Charge transfer with six strictly correlated electrons on 5 sites of a simple cubic lattice

A finite lattice model has six electrons, at most two per site. The sites are A (0,1,0), B (0,0,1), C (0,1,1), D (1,1,1), E (1,2,1). The Coulomb pair energy 100/r is rounded to w = 100, 71, 58, 45 at squared distances r² = 1, 2, 3, 5. A pair on one site has w = 150. For 0 ≤ x ≤ 1 the mean occupations are ρ = A 0.9, B 1.6, C 1.05, D 0.45 + x, E 2 − x. A plan is a mixture of configurations (lists of occupied sites) with these means, and V(x) is the least mean repulsion of any plan.

The pair energies are
    A   B   C   D   E
A 150  71 100  71  58
B     150 100  71  45
C         150 100  71
D             150 100
E                 150

Lower bounds. For a potential u on the sites, let c be the least of repulsion minus summed u over the 45 configurations. Averaging over a plan gives V(x) ≥ c + Σ u_i ρ_i(x), a line of slope u_D − u_E. Each u below is optimal at the stated x, and a configuration that attains c is in brackets.
1. At x = 0, u = (0, 53, 134, 84, 40) has c = 1224 − 364 = 860 (ABBCDE) and Σuρ = 343.3 + 44x, so V ≥ 1203.3 + 44x.
2. At x = 1, u = (0, 66, 150, 121, 37) has c = 1224 − 440 = 784 (ABBCDE) and Σuρ = 391.55 + 84x, so V ≥ 1175.55 + 84x.
3. Lines 1 and 2 cross at x ≈ 0.69, where u = (0, 53, 134, 108, 40) has c = 1224 − 388 = 836 (ABBCDE) and Σuρ = 354.1 + 68x, so V ≥ 1190.1 + 68x.
4. Lines 2 and 3 cross at x ≈ 0.91, where u = (0, 66, 147, 121, 40) has c = 1224 − 440 = 784 (ABBCDE) and Σuρ = 394.4 + 81x, so V ≥ 1178.4 + 81x.

Upper bounds. At both ends, and wherever the highest line changes, a plan attains it:
x = 0: 0.5 ABBCEE + 0.4 ABCDEE + 0.05 BBCCEE + 0.05 BBCDEE costs 0.5·1180 + 0.4·1211 + 0.05·1314 + 0.05·1264 = 1203.3.
Lines 1 and 3, x = 13.2/24 = 0.55: 0.55 ABBCDE + 0.35 ABCDEE + 0.05 BBCDEE + 0.05 BCCDEE costs 0.55·1224 + 0.35·1211 + 0.05·1264 + 0.05·1345 = 1227.5.
Lines 3 and 4, x = 11.7/13 = 0.9: 0.55 ABBCDE + 0.35 ABCDDE + 0.05 BBCDEE + 0.05 BCCDEE costs 0.55·1224 + 0.35·1279 + 0.05·1264 + 0.05·1345 = 1251.3.
Lines 4 and 2, x = 2.85/3 = 0.95: 0.55 ABBCDE + 0.35 ABCDDE + 0.05 BBCDDE + 0.05 BCCDEE costs 0.55·1224 + 0.35·1279 + 0.05·1345 + 0.05·1345 = 1255.35.
x = 1: 0.5 ABBCDE + 0.4 ABCDDE + 0.05 BBCCDE + 0.05 BBCDDE costs 0.5·1224 + 0.4·1279 + 0.05·1374 + 0.05·1345 = 1259.55.
Mixing neighbouring plans attains it in between, so V is exact throughout. Its greatest sag below its end-to-end chord is 6.74, and relative to that the largest gap was 51% with 2 lines and 1.8% with 3.

At a kink two potentials are optimal, so their difference stops a combination of counts n from fluctuating:
x | slope | in every optimal plan
0.55 | 44 → 68 | n(D) = 1
0.9 | 68 → 81 | n(AE) = 2
0.95 | 81 → 84 | n(C) − n(E) = 0
For any bias b between 44 and 68, V(x) − bx is least at x = 0.55.